Density-matrix conditions for a seven-site cluster with 12 bonds in the Hubbard model

The seven sites have one orbital each, and the 12 bonds are 1–2–…–7, 1–6, 2–5, 2–7, 3–6, 4–6 and 4–7. The Hamiltonian is H = −t Σ hᵢⱼ + U Σ nᵢ↑nᵢ↓, where hᵢⱼ = Σσ (c†ᵢσ cⱼσ + h.c.) hops along a bond. Here t = −1 and U = 8, so energies are in units of |t|.

We bound E₀, the lowest energy of this finite lattice model with seven electrons and any spin, by minimizing ⟨H⟩ under conditions that every two-electron density matrix obeys. The dual solutions are verified in interval arithmetic.

Bounds are rounded outwards (lower ones down, upper ones up, after a tiny safety margin that can shift even round values). Gaps, gains and their percentages come from the printed numbers.

The one-electron levels are −2.976, −1.323, 0 (three times), 0.707 and 3.591, so seven free electrons leave an open shell, with three in the three orbitals at 0. The best determinant found gives E₀ ≤ −2.516 and a Lanczos vector of spin 1/2 over 1225 determinants gives E₀ ≤ −2.915, a correlation energy of 0.399.

Averaged over spin rotations and the six permutations of the sites that preserve H, the one- and two-electron density matrices have 244 distinct entries, which fix ⟨H⟩ and are tied by ⟨Σnᵢ⟩ = 7 and ⟨c†c(Σnᵢ − 7)⟩ = 0. Condition D asks for ⟨A†A⟩ ≥ 0 for every combination A of products cc, which gives blocks of 28 singlet and 21 triplet pairs. Alone, it lets all 21 electron pairs take the ground state of two electrons with the one-body terms divided by 6. That energy is at least −0.8441 for a singlet and −0.7165 for a triplet, so E₀ ≥ 21×(−0.8441) = −17.7261. This puts 6.07 electrons in one orbital.

Q does the same for c†c†, and G for c†c less a constant, with 49 charge and 49 spin operators. T1 and T2 ask for ⟨A†A + AA†⟩ ≥ 0 with A made of ccc or of c†cc, in which three-electron terms cancel; T2 has 343 spin-½ and 147 spin-3/2 operators. Symmetry splits the blocks further.

conditions | largest block | seconds | E₀ ≥ | gap/correlation energy
DQ | 22 | 0.1 | −4.409 | 374%
DG | 37 | 0.2 | −3.481 | 142%
DQG | 37 | 0.2 | −3.364 | 113%
DQG + T1 | 76 | 0.5 | −3.147 | 58%
DQG + T2 terms within a bond | 60 | 0.3 | −3.360 | 112%
DQG + T2 terms on any two sites | 99 | 0.4 | −3.142 | 57%
DQG + T1 + T2 | 234 | 4.8 | −2.994 | 20%
DQG at Sᶻ = ½, without the spin average | 73 | 1.1 | −3.286 | 93%

The optima found violate the missing conditions by these lowest eigenvalues, for A with a unit vector of coefficients over distinct products of spin orbitals.

optimum | Q (singlet, triplet) | G (charge, spin) | T1 (spin ½, 3/2) | T2 (spin ½, 3/2)
D | −2.2, −2.2 | −2.7, −15 | −2.3, −2.3 | −15, −15
DQ | imposed | −0.55, −0.59 | −0.21, −0.18 | −0.72, −0.72
DG | −0.091, −0.0098 | imposed | −0.14, −0.049 | −0.19, −0.091
DQG | imposed | imposed | −0.067, −0.051 | −0.097, −0.083
DQG + T1 | imposed | imposed | imposed | −0.033, −0.039

A most violated T2 operator at the DQG optimum has 3%, 40% and 57% of its weight on one, two and three sites. Of the 0.370 that T1 and T2 gain together, T1 alone brings 59% and T2 within bonds 1%. Taking one block out of DQG lowers its unrounded bound by 0.355 for G's spin block, 0.117 for G's charge block, 0.116 for Q's singlets and 0.099 for D's singlets, and by under 0.001 for D's triplets or Q's triplets. Some of the uncertified optimal moments compare with the symmetry-averaged trial state's as follows.

moment | DQ | DQG | all five | trial state
⟨n₁⟩ | 0.990 | 0.992 | 0.992 | 0.994
⟨n₂⟩ | 0.988 | 0.996 | 1.001 | 1.003
⟨n₃⟩ | 1.004 | 1.003 | 1.007 | 1.008
⟨n₄⟩ | 1.003 | 1.002 | 0.996 | 0.992
⟨n₆⟩ | 1.006 | 1.002 | 0.991 | 0.987
⟨n₁↑n₁↓⟩ | 0.025 | 0.031 | 0.029 | 0.028
⟨n₂↑n₂↓⟩ | 0.034 | 0.044 | 0.047 | 0.045
⟨n₃↑n₃↓⟩ | 0.031 | 0.033 | 0.039 | 0.039
⟨n₄↑n₄↓⟩ | 0.040 | 0.045 | 0.041 | 0.037
⟨n₆↑n₆↓⟩ | 0.040 | 0.049 | 0.044 | 0.040
⟨h₁₂⟩ | −0.853 | −0.609 | −0.523 | −0.503
⟨h₁₆⟩ | −0.641 | −0.578 | −0.570 | −0.562
⟨h₂₃⟩ | −0.459 | −0.432 | −0.434 | −0.414
⟨h₃₄⟩ | −0.565 | −0.482 | −0.493 | −0.492
⟨h₃₆⟩ | −0.386 | −0.392 | −0.399 | −0.401
⟨S₁·S₂⟩ | −0.727 | −0.328 | −0.338 | −0.366
⟨S₁·S₆⟩ | −0.390 | −0.285 | −0.377 | −0.415
⟨S₂·S₃⟩ | −0.259 | −0.212 | −0.305 | −0.313
⟨S₃·S₄⟩ | −0.361 | −0.239 | −0.323 | −0.363
natural occupation 3 | 1.000 | 0.987 | 0.997 | 1.000
natural occupation 4 | 0.981 | 0.985 | 0.997 | 1.000
natural occupation 5 | 0.981 | 0.985 | 0.987 | 0.999

As U varies, the first three rungs give these lower bounds.

U | best determinant | trial spin | E₀ ≤ | DQ | DG | DQG | last gap/correlation energy
−4 | −17.211 | 1/2 | −17.836 | −84.001 | −19.175 | −19.127 | 207%
1 | −7.264 | 3/2 | −7.315 | −7.498 | −7.381 | −7.364 | 96%
2 | −5.982 | 3/2 | −6.184 | −6.719 | −6.405 | −6.356 | 85%
4 | −4.140 | 1/2 | −4.486 | −5.657 | −5.019 | −4.915 | 124%
8 | −2.516 | 1/2 | −2.915 | −4.409 | −3.481 | −3.364 | 113%
16 | −1.343 | 1/2 | −1.648 | −3.131 | −2.111 | −2.037 | 128%